Choosing moments to bound the energy of a six-site cluster with 10 bonds in the attractive Hubbard model

The six sites have one orbital each, and the 10 bonds are 1–2–3–4–5–6, 1–5, 2–4, 2–5, 2–6 and 4–6. The Hamiltonian is H = −t Σ hᵢⱼ + U Σ nᵢ↑nᵢ↓, where hᵢⱼ = Σσ (c†ᵢσ cⱼσ + h.c.) hops along a bond. Here t = 1 and U = −2, so energies are in units of t.

E₀ is the lowest energy of this finite lattice model with seven electrons. Which of 11 families of constraints raise a lower bound on it most?

Bounds are rounded outwards (lower ones down, upper ones up). Unless stated otherwise, gaps and percentages come from the printed numbers.

The one-electron levels are −3.593, −0.618, −0.159, 1, 1.618 and 1.752, so seven free electrons leave an open shell, with one in the orbital at 1, at a total of −7.74. With the interaction, the best determinant found gives E₀ ≤ −11.9522, and a Lanczos vector of spin 1/2 over 300 determinants gives E₀ ≤ −12.1603. Their difference, 0.2081, serves as the correlation energy.

A ground state chosen with total Sᶻ = ½ makes the matrix ⟨A†B⟩ positive semidefinite for A, B in any list of operators, and has ⟨A†(Σnᵢ − 7)⟩ = ⟨A†(Sᶻ − ½)⟩ = 0, so the least ⟨H⟩ under these conditions is a lower bound. The first list has 1, cᵢσ, nᵢ, nᵢ↑nᵢ↓, cᵢ↑cᵢ↓, the spins Sᵢ and their adjoints. Averaging over the symmetry (1↔3, 4↔5) leaves 123 unknown moments, and the bound is −13.7392, which up to rounding is the free value plus U for three pairs. No state has the optimal moments found. They make site 1 empty, single and double with probabilities p₀ = 0.3130, p₁ = 0.0002 and p₂ = 0.6868, for which Cauchy–Schwarz limits √(⟨h₁₂⟩² + ⟨h₁₅⟩²) to √(8p₁)(√p₀ + √p₂) = 0.06, yet they have √(1.078² + 1.042²) = 1.50.

At site 6 the equations of motion are
  [c₆↑, H] = −c₂↑ − c₄↑ − c₅↑ − 2n₆↓c₆↑,
  [n₆↓c₆↑, H] = −2n₆↓c₆↑ − (n₆↓c₂↑ − S⁻₆c₂↓ + c†₂↓c₆↑c₆↓) − (n₆↓c₄↑ − S⁻₆c₄↓ + c†₄↓c₆↑c₆↓) − (n₆↓c₅↑ − S⁻₆c₅↓ + c†₅↓c₆↑c₆↓).
They suggest some of these 11 candidates, each taken together with adjoints, spin-rotated images and i ↔ j:
- Hubbard operators: nᵢ↓cᵢ↑ on the 6 sites
- bond hops: c†ᵢσ cⱼσ′ on the 10 bonds
- spin-dressed electrons: Sᶻᵢcⱼ↑ + S⁻ᵢcⱼ↓ on the 10 bonds
- charge-dressed electrons: nᵢcⱼ↑ on the 10 bonds
- pair-dressed holes: c†ⱼ↓cᵢ↑cᵢ↓ on the 10 bonds
- exchange operators: Sᵢ·Sⱼ on the 10 bonds
- spin twists: Sᵢ×Sⱼ on the 10 bonds
- distant spin dressings: Sᶻᵢcₖ↑ + S⁻ᵢcₖ↓ on the 5 pairs i, k two bonds apart
- distant charge dressings: nᵢcₖ↑ on the 5 pairs i, k two bonds apart
- two-site density matrices: ρ ⪰ 0 on the 10 bonds
- three-site density matrices: ρ ⪰ 0 on the 15 connected triples

Each round tries every candidate left. The table gives the share of the remaining gap that it closes, and the best is kept. A row ends when its family is kept. We stop after six rounds. Figures for sets whose bounds aren't printed use unrounded values.

candidate | round 1 | round 2 | round 3 | round 4 | round 5 | round 6
Hubbard operators | 82% | 22% | 42%
bond hops | 88%
spin-dressed electrons | 42% | 13% | 15% | 28% | 49%
charge-dressed electrons | 9% | 29% | 30% | 29% | 41% | 55%
pair-dressed holes | 0% | 9% | 17% | 33%
exchange operators | 0% | 0% | 10% | 5% | 5% | 4%
spin twists | 0% | 1% | 11% | 11% | 10% | 4%
distant spin dressings | 7% | 0% | 0.1% | 3% | 7% | 23%
distant charge dressings | 0% | <0.1% | <0.1% | 6% | 11% | 20%
two-site density matrices | 30% | 5% | 0% | 0% | 0% | 0%
three-site density matrices | 80% | 45%

round | added | moments | largest block | seconds for the kept set | E₀ ≥ | gap/correlation energy
1 | bond hops | 456 | 33 | 0.3 | −12.3533 | 93%
2 | three-site density matrices | 1556 | 33 | 4.0 | −12.2665 | 51%
3 | Hubbard operators | 1556 | 33 | 4.0 | −12.2217 | 30%
4 | pair-dressed holes | 1646 | 33 | 4.1 | −12.2013 | 20%
5 | spin-dressed electrons | 1865 | 33 | 4.9 | −12.1814 | 10%
6 | charge-dressed electrons | 2190 | 40 | 8.1 | −12.1699 | 4.6%

The pair-dressed holes work together with the bond hops: they raise the bound by under 0.001 in round 1, but by 0.017 in round 2. Once the bond hops are in, the gain from Hubbard operators falls from 1.289 to 0.042. Leaving one family out of the final set multiplies its gap by 1.04 (bond hops), 1.86 (three-site density matrices), 3.0 (Hubbard operators), 3.0 (pair-dressed holes), 2.5 (spin-dressed electrons) and 2.2 (charge-dressed electrons).

Here are some uncertified moments of the optima found, beside the symmetry-averaged trial state's. Some spin correlations are left out.

moment | round 1 | round 2 | round 6 | trial state
⟨n₁⟩ | 1.448 | 1.465 | 1.488 | 1.492
⟨n₂⟩ | 0.801 | 0.784 | 0.712 | 0.700
⟨n₄⟩ | 0.976 | 0.965 | 0.945 | 0.942
⟨n₆⟩ | 1.351 | 1.355 | 1.421 | 1.433
⟨n₁↑n₁↓⟩ | 0.581 | 0.581 | 0.592 | 0.593
⟨n₂↑n₂↓⟩ | 0.236 | 0.205 | 0.159 | 0.152
⟨n₄↑n₄↓⟩ | 0.311 | 0.292 | 0.255 | 0.250
⟨n₆↑n₆↓⟩ | 0.522 | 0.514 | 0.533 | 0.536
⟨h₁₂⟩ | 0.967 | 0.984 | 0.989 | 0.993
⟨h₁₅⟩ | 0.913 | 0.902 | 0.914 | 0.915
⟨h₂₄⟩ | 0.376 | 0.360 | 0.399 | 0.403
⟨h₂₆⟩ | 0.723 | 0.744 | 0.740 | 0.743
⟨h₄₅⟩ | 0.896 | 0.947 | 0.976 | 0.986
⟨h₄₆⟩ | 0.570 | 0.577 | 0.538 | 0.530
⟨S₁·S₂⟩ | – | −0.066 | −0.070 | −0.071
⟨S₁·S₅⟩ | – | −0.054 | −0.057 | −0.057
⟨S₂·S₄⟩ | – | −0.002 | −0.008 | −0.009
⟨S₂·S₆⟩ | – | −0.034 | −0.037 | −0.037
⟨S₄·S₅⟩ | – | −0.048 | −0.053 | −0.055
⟨S₄·S₆⟩ | – | −0.009 | −0.008 | −0.007

With the multipliers checked in interval arithmetic, the families kept give −12.1699 ≤ E₀ ≤ −12.1603. For other values of U, here is the bracket with the first list and Hubbard operators, and the share of it that one more family closes.

U | −8 | 1 | 2 | 4 | 8 | 16
E₀ ≤ | −28.229 | −5.802 | −4.061 | −1.094 | 3.730 | 12.215
E₀ ≥ | −29.191 | −5.895 | −4.350 | −1.755 | 2.695 | 10.978
bond hops | 26% | 49% | 40% | 31% | 26% | 20%
spin-dressed electrons | 21% | 65% | 66% | 67% | 73% | 75%
charge-dressed electrons | 41% | 40% | 25% | 22% | 32% | 46%
pair-dressed holes | 26% | 31% | 20% | 11% | 8% | 4%
exchange operators | 0% | 0% | 0% | 0% | 0% | 0%
spin twists | 0% | 0% | 0% | 0% | 0% | 0%
distant spin dressings | 1% | 16% | 14% | 13% | 15% | 12%
distant charge dressings | 5% | 11% | 7% | 3% | 3% | 2%
two-site density matrices | 19% | 11% | 6% | 16% | 34% | 53%
three-site density matrices | 68% | 63% | 62% | 63% | 68% | 72%